Bounds on the addition energy of a 10-site piece of the triangular lattice in the Hubbard model

The sites, with one orbital each, lie on a triangular grid:

 1           2
   3   4   5   6
 7   8   9
      10

The 15 nearest-neighbour bonds are 3–4–5–6, 7–8–9–10, 1–3, 2–5, 2–6, 3–7, 3–8, 4–8, 4–9, 5–9 and 8–10. The Hamiltonian is H = −t Σ hᵢⱼ + U Σ nᵢ↑nᵢ↓, where hᵢⱼ = Σσ (c†ᵢσ cⱼσ + h.c.) hops along a bond. Here t = 1 and U = 3, so energies are in units of t.

E(N) is the lowest energy of this finite lattice model with N electrons and any spin. We bound Δ = E(9) + E(7) − 2E(8).

Bounds are rounded outwards (lower ones down, upper ones up). Differences and percentages come from the printed numbers.

The one-electron levels are −3.5470, −2.0861, −1.2042, −0.3462, −0.0652, 0.8945, 1, 1.5091, 1.8165 and 2.0285, so eight free electrons close a shell below a gap of 0.2810. Site by site, the frontier orbitals are (0.30, −0.29, 0.10, 0.49, 0.19, −0.29, −0.48, −0.27, 0.15, −0.35) at −0.3462 and (0.71, 0.11, 0.05, −0.32, −0.10, 0.11, −0.32, −0.07, 0.10, 0.49) at −0.0652.

energy | N = 7 | N = 8 | N = 9 | second difference
free electrons | −14.0208 | −14.3670 | −14.4322 | 0.2810
least interaction energy | 0 | 0 | 0 | 0
best determinant found (upper bounds) | −10.607 | −10.080 | −8.805 | 0.748
Lanczos vector (upper bounds) | −11.332 | −10.854 | −9.837 | 0.539

The Lanczos vectors have spins 1/2, 0 and 1/2. To prove Δ > 0, lower bounds on E(7) and E(9) must add up to more than 2×(−10.854) = −21.708. For each N we minimize ⟨H⟩ over moments for which ⟨A†B⟩ is a positive semidefinite matrix and ⟨A†(Σnᵢ − N)⟩ = 0, averaging over the symmetry (2↔6), and verify the dual solution in interval arithmetic. For N = 7 and 9 every multiplet has a member with total Sᶻ = ½, so that is fixed too. Rung 0 draws A and B from 1, cᵢσ, nᵢ, nᵢ↑nᵢ↓, cᵢ↑cᵢ↓ and the spins Sᵢ, and each later rung adds a family, all together with adjoints, spin-rotated images and i ↔ j.

rung | added | most moments | seconds | E(7) ≥ | E(8) ≥ | E(9) ≥ | Δ ≥ | Δ ≤
0 | – | 505 | 0.4 | −14.021 | −14.368 | −14.425 | −6.738 | 7.567
1 | nᵢ↓cᵢ↑ on the 10 sites | 725 | 0.8 | −11.927 | −11.628 | −10.634 | −0.853 | 2.087
2 | Sᶻᵢcⱼ↑ + S⁻ᵢcⱼ↓ on the 15 bonds | 2148 | 12 | −11.567 | −11.194 | −10.144 | −0.003 | 1.219
3 | c†ⱼ↓cᵢ↑cᵢ↓ on the 15 bonds | 4339 | 64 | −11.532 | −11.147 | −10.092 | 0.084 | 1.125

Rung 3 is the first to prove Δ > 0. By the last, eight electrons are favoured over both 7 and 9 for every chemical potential between −10.854 + 11.532 = 0.678 and −10.092 + 10.854 = 0.762. The last brackets on the three energies are 0.200, 0.293 and 0.255 wide, which makes that on Δ 1.041 wide, or 193% of the trial states' |Δ|.

Rung 2 gives these bounds when it is told less about the sector.

rung 2 with | E(7) ≥ | E(8) ≥ | E(9) ≥ | Δ ≥ | Δ ≤
no condition on Sᶻ | −11.610 | −11.194 | −10.203 | −0.105 | 1.219
only ⟨Σnᵢ⟩ = N | −11.610 | −11.194 | −10.203 | −0.105 | 1.219

These are some of the last rung's uncertified moments, with the symmetry-averaged trial states' in brackets.

moment | N = 7 | N = 8 | N = 9
⟨n₁⟩ | 0.730 (0.700) | 0.905 (0.866) | 0.986 (0.982)
⟨n₂⟩ | 0.679 (0.688) | 0.763 (0.791) | 0.858 (0.859)
⟨n₃⟩ | 0.763 (0.789) | 0.828 (0.823) | 0.924 (0.916)
⟨n₄⟩ | 0.641 (0.636) | 0.800 (0.779) | 0.924 (0.941)
⟨n₅⟩ | 0.717 (0.715) | 0.758 (0.764) | 0.855 (0.853)
⟨n₇⟩ | 0.737 (0.741) | 0.848 (0.857) | 0.936 (0.910)
⟨n₈⟩ | 0.659 (0.667) | 0.726 (0.737) | 0.834 (0.842)
Σ⟨nᵢ↑nᵢ↓⟩ | 0.553 (0.626) | 0.720 (0.807) | 1.008 (1.124)

Around other electron numbers, rung 2 gives:

N | E(N) ≥ | E(N) ≤ | Δ ≥ | trial Δ | Δ ≤
4 | −10.272 | −10.185 | – | – | –
5 | −11.124 | −11.024 | 0.080 | 0.295 | 0.495
6 | −11.696 | −11.568 | 0.445 | 0.780 | 1.036
7 | −11.567 | −11.332 | −0.226 | 0.242 | 0.712
8 | −11.194 | −10.854 | −0.003 | 0.539 | 1.219
9 | −10.144 | −9.837 | 0.001 | 0.712 | 1.326
10 | −8.479 | −8.108 | −0.117 | 0.619 | 1.361
11 | −6.189 | −5.760 | −0.474 | 0.301 | 1.159
12 | −3.515 | −3.111 | – | – | –